Anisotropic chiral two-photon Rabi model: lowest level of a sector

A doublet (σz = ±1, σ₊ = σ₋† = |↑⟩⟨↓|) couples to untruncated oscillators a and b. In units of a's quantum,
H = a†a + b†b + 2.5σz + 0.2(a²σ₊ + a†²σ₋) + 0.3(b†²σ₊ + b²σ₋).
Enclose the lowest energy E among the states that H connects to |0,0,↓⟩ (no quanta in a, none in b).

Bounds are rounded outwards (lower ones down, upper ones up). Gaps, misses and percentage errors come from the printed numbers.

a²σ₊ annihilates |0,0,↓⟩, and b†²σ₊ and a†²σ₋ alternately generate |0,0,↓⟩, |0,2,↑⟩, |2,2,↓⟩, |2,4,↑⟩, |4,4,↓⟩, …. In this chain d(n) = ⟨n|H|n⟩ and β(n) = ⟨n−1|H|n⟩², counting sites from 0.
|2j,2j,↓⟩: d(2j) = 2j + 2j − 2.5 = 4j − 2.5, β(2j) = 0.04(2j)(2j−1).
|2j,2j+2,↑⟩: d(2j+1) = 2j + (2j+2) + 2.5 = 4j + 4.5, β(2j+1) = 0.09(2j+2)(2j+1).
Thus d = −2.5, 4.5, 1.5, 8.5, 5.5, 12.5, 9.5, 16.5, … and β = 0, 0.18, 0.08, 1.08, 0.48, 2.7, 1.2, 5.04, ….

For any weight q > 0, a link can lower the energy by at most qψ(n)² + (β/q)ψ(n−1)², by a completed square. So H ≥ diag R, with R(n) = d(n) − q(n) − β(n+1)/q(n+1) and q(0) = 0. The weights q(2j) = 1.6(2j) and q(2j+1) = 1.6(2j+2) give
R(2j) = 4j − 2.5 − 1.6(2j) − 0.05625(2j+1) = 0.6875j − 2.55625,
R(2j+1) = 4j + 4.5 − 1.6(2j+2) − 0.025(2j+1) = 0.75j + 1.275.
So R = −2.55625, 1.275, −1.86875, 2.025, −1.18125, … and E ≥ R(0) = −2.55625.

Now keep sites 0 to 3 exact. Beyond site 3, R(n) ≥ R(4) = −1.18125 ≥ x = −2.5258, so there the pivots of H − x, eliminated inwards by p(n) = d(n) − x − β(n+1)/p(n+1), are at least q(n). From q(4) = 6.4, rounding down:
p(3): 11.0258 − 0.48/6.4 → 10.9508
p(2): 4.0258 − 1.08/10.9508 → 3.9271
p(1): 7.0258 − 0.08/3.9271 → 7.0054
p(0): 0.0258 − 0.18/7.0054 → 0.0001
All are positive, so E ≥ −2.5258. The state ψ = (50, −3) has Σψ² = 2509 and Σdψ² = −6250 + 40.5 = −6209.5, and the links subtract 2(150√0.18) ≥ 127.27, so ⟨H⟩ ≤ (−6209.5 − 127.27)/2509 ≤ −2.5256.

The coupling lowers the level by S = d(0) − E ≈ 0.0257. Each row is a separate certificate, whose pivots keep more digits than the worked ones.
last site kept | lower (pivots) | upper (chain cut there) | gap/S | time
1 | −2.525712 | −2.525620 | 0.0036 | 3 ms
2 | −2.5256961 | −2.5256929 | 1.2e-4 | 3 ms
3 | −2.525694746 | −2.525694732 | 5.4e-7 | 3 ms

The bound −2.55625 misses by 119% of S, of which 46% is ⟨R⟩ − R(0) and 54% the dropped squares. Uncertified, ⟨a†a⟩ ≈ 3.82e-5, ⟨b†b⟩ ≈ 0.00735 and ⟨σz⟩ ≈ −0.993.

Second-order perturbation theory about site 0 gives −2.5 − 0.18/7 ≈ −2.5257143, which is too low by 0.076% of S. Fourth order adds (0.18/7²)(0.18/7 − 0.08/4) ≈ 0.0000210, and the sum, −2.5256933, is too high by 0.0056% of S.

With the couplings scaled by λ, new round weights, and the miss and S taken from each row's upper bound:
λ | bound from the least R | E | its miss/S
0.25 | −2.50375 | [−2.50161, −2.50160] | 134%
0.5 | −2.51500 | [−2.50643, −2.50642] | 134%
1.5 | −2.6350 | [−2.5578, −2.5577] | 134%
2 | −2.725 | [−2.603, −2.602] | 121%
3 | −3.040 | [−2.731, −2.730] | 135%